Glauber dynamics of the Ising model with mixed couplings in a field on the breathing pyrochlore lattice

Every site of the breathing pyrochlore lattice (each site has 3 up-tetrahedron bonds and 3 down-tetrahedron bonds) has a spin + or −. A configuration's weight has a factor 4/3 per up-tetrahedron bond with equal spins, 2/3 per down-tetrahedron bond with equal spins and 3 per +. At rate 1 each site is redrawn given the rest. Bound the generator's least nonzero decay rate Δ, for all large periodic systems whose sides are multiples of 6 cells.

All bounds and ranges are rounded outwards (lower limits down, upper ones up). The percentage width comes from the printed bounds.

Dobrushin's bound. A one-site difference between two coupled copies heals at rate 1. It spreads to a neighbour no faster than its influence, the total variation by which it changes that neighbour's law. So Δ ≥ 1 − Σ influence. Throughout, outside neighbours are treated as independent, even if shared or adjacent, which only adds cases. A site's law, as one neighbour (the partner) changes, with one row for each value of its odds:
other neighbours | odds +:− without the partner | P(+) if the partner is +, − | influence (decimals rounded up)
up-tetrahedron bond (largest only):
up-tetrahedron ++, down-tetrahedron +++ | 128:81 | 512/755, 32/59 | 0.1358
up-tetrahedron ++, down-tetrahedron ++− | 32:9 | 128/155, 8/11 | 168/1705
up-tetrahedron +−, down-tetrahedron +++ | 8:9 | 32/59, 2/5 | 42/295
up-tetrahedron +−, down-tetrahedron ++− | 2:1 | 8/11, 3/5 | 7/55
up-tetrahedron +−, down-tetrahedron +−− | 9:2 | 6/7, 27/35 | 3/35
up-tetrahedron −−, down-tetrahedron +++ | 1:2 | 2/5, 3/11 | 7/55
up-tetrahedron −−, down-tetrahedron ++− | 9:8 | 3/5, 27/59 | 42/295
up-tetrahedron −−, down-tetrahedron +−− | 81:32 | 27/35, 243/371 | 216/1855
down-tetrahedron bond (largest only):
up-tetrahedron +++, down-tetrahedron ++ | 256:81 | 512/755, 128/155 | 0.1477
up-tetrahedron ++−, down-tetrahedron ++ | 16:9 | 32/59, 8/11 | 120/649
up-tetrahedron ++−, down-tetrahedron +− | 4:1 | 8/11, 6/7 | 10/77
up-tetrahedron +−−, down-tetrahedron ++ | 1:1 | 2/5, 3/5 | 1/5
up-tetrahedron +−−, down-tetrahedron +− | 9:4 | 3/5, 27/35 | 6/35
up-tetrahedron −−−, down-tetrahedron ++ | 9:16 | 3/11, 27/59 | 120/649
up-tetrahedron −−−, down-tetrahedron +− | 81:64 | 27/59, 243/371 | 0.1974
up-tetrahedron −−−, down-tetrahedron −− | 729:256 | 243/371, 2187/2699 | 0.1554
Here 1 − (3·42/295 + 3·1/5) is −8/295, so it fails.

Pairs. Minus the generator is a sum H of projectors hₓ = 1 − (conditional average over site x), which commute unless adjacent, so H² ≥ H + Σ{h,h′} over bonds. Also {h,h′} ≥ −c(h + h′), with c the two sites' maximal correlation given the rest. The largest distinct values:
bond | their odds without each other | joint weights | c²
up-tetrahedron | 8:9, 8:9 | [[64,54], [54,81]] | 2268²/(118·135·118·135) = 1764/87025
down-tetrahedron | 1:1, 1:1 | [[2,3], [3,2]] | 5²/(5·5·5·5) = 1/25
So the largest c on each bond equals the largest influence, and this gains nothing on Dobrushin.

The coefficient of h may depend on the other sites, which h leaves alone. An exact check shows {h,h′} + ah + a′h′ ≥ 0 with these a, listed by the site's odds without its partner, for partner +, −:
up-tetrahedron bond: 128:81 → 0.172, 0.087; 729:128 → 0.16, 0.008; 32:9 → 0.14, 0.043; 81:8 → 0.176, −0.02; 81:32 → 0.136, 0.076; 8:1 → 0.133, 0.003; 18:1 → 0.167, −0.032; 8:9 → 0.189, 0.108; 9:2 → 0.13, 0.03; 9:8 → 0.178, 0.113; 2:1 → 0.155, 0.082; 1:2 → 0.201, 0.135
down-tetrahedron bond: 256:81 → 0.113, 0.284; 729:256 → 0.121, 0.278; 64:9 → 0.077, 0.206; 81:16 → 0.093, 0.245; 81:64 → 0.157, 0.254; 16:1 → 0.043, 0.119; 16:9 → 0.13, 0.295; 4:1 → 0.104, 0.264; 9:1 → 0.066, 0.179; 9:4 → 0.13, 0.283; 9:16 → 0.151, 0.203; 1:1 → 0.146, 0.255
Over its bonds, a site's a add up, for example, to 3·0.172 + 3·0.113 = 0.855 amid up-tetrahedron +++, down-tetrahedron +++; 3·0.14 + 0.284 + 2·0.077 = 0.858 amid up-tetrahedron +++, down-tetrahedron ++−; 0.087 + 2·0.189 + 3·0.13 = 0.855 amid up-tetrahedron ++−, down-tetrahedron +++; 0.043 + 2·0.155 + 0.295 + 2·0.104 = 0.856 amid up-tetrahedron ++−, down-tetrahedron ++−; 2·0.108 + 0.201 + 3·0.146 = 0.855 amid up-tetrahedron +−−, down-tetrahedron +++; 0.178 + 2·0.082 + 2·0.13 + 0.255 = 0.857 amid up-tetrahedron +−−, down-tetrahedron ++−; 0.136 + 2·0.03 + 0.093 + 2·0.283 = 0.855 amid up-tetrahedron +−−, down-tetrahedron +−−. The largest possible sum is 0.858, so Δ ≥ 0.142.

Clusters. A semidefinite program shares the products in H² among the bonds and the connected sets of k sites, so that each set's Σb{h,h′} + Σah is ≥ 0 for every boundary. Then Δ ≥ 1 − Σa, summed over the sets that contain a site.
k | shapes | boundary cases | Δ ≥ (each a constant) | Δ ≥ (each a depends on the neighbours) | unknowns in the latter | seconds
2 | 2 | 156 | fails (≈ −0.027) | 0.146 | 48 | 0.07
3 | 3 | 1692 | 0.287 | 0.370 | 185 | 4
Without the positive products of non-neighbours, k = 3 gives 0.370.

Upper bound. Δ ≤ ⟨H²⟩/⟨H⟩ for any test function. Take Σεₓuₓ, with u = 1, −1 on +, − and ε having phases in multiples of π/3 whose differences have mean cosine 1 on up-tetrahedron bonds and −1/3 on down-tetrahedron bonds (averaging over the pattern's symmetric images gives every such bond that mean). With dₓ = hₓuₓ, the ratio is 1 + 2Σ_bonds Re(ε*ε′)⟨dd′⟩/Σ_sites |ε|²⟨d²⟩. Each average lies between its extremes over all boundary conditions of a surrounding patch:
patch | ⟨d²⟩ | ⟨dd′⟩ up-tetrahedron | ⟨dd′⟩ down-tetrahedron | Δ ≤
10 sites (0.04 s) | 0.495 to 0.846 | −0.107 to −0.04 | 0.053 to 0.143 | 0.796
14 sites (0.06 s) | 0.525 to 0.831 | −0.104 to −0.045 | 0.056 to 0.14 | 0.771
20 sites (0.7 s) | 0.592 to 0.814 | −0.101 to −0.053 | 0.061 to 0.135 | 0.730
Per cell, the last is 1 + (−12·0.053 − 4·0.061)/(4·0.814). So 0.370 ≤ Δ ≤ 0.730, a width of 49% of the upper bound.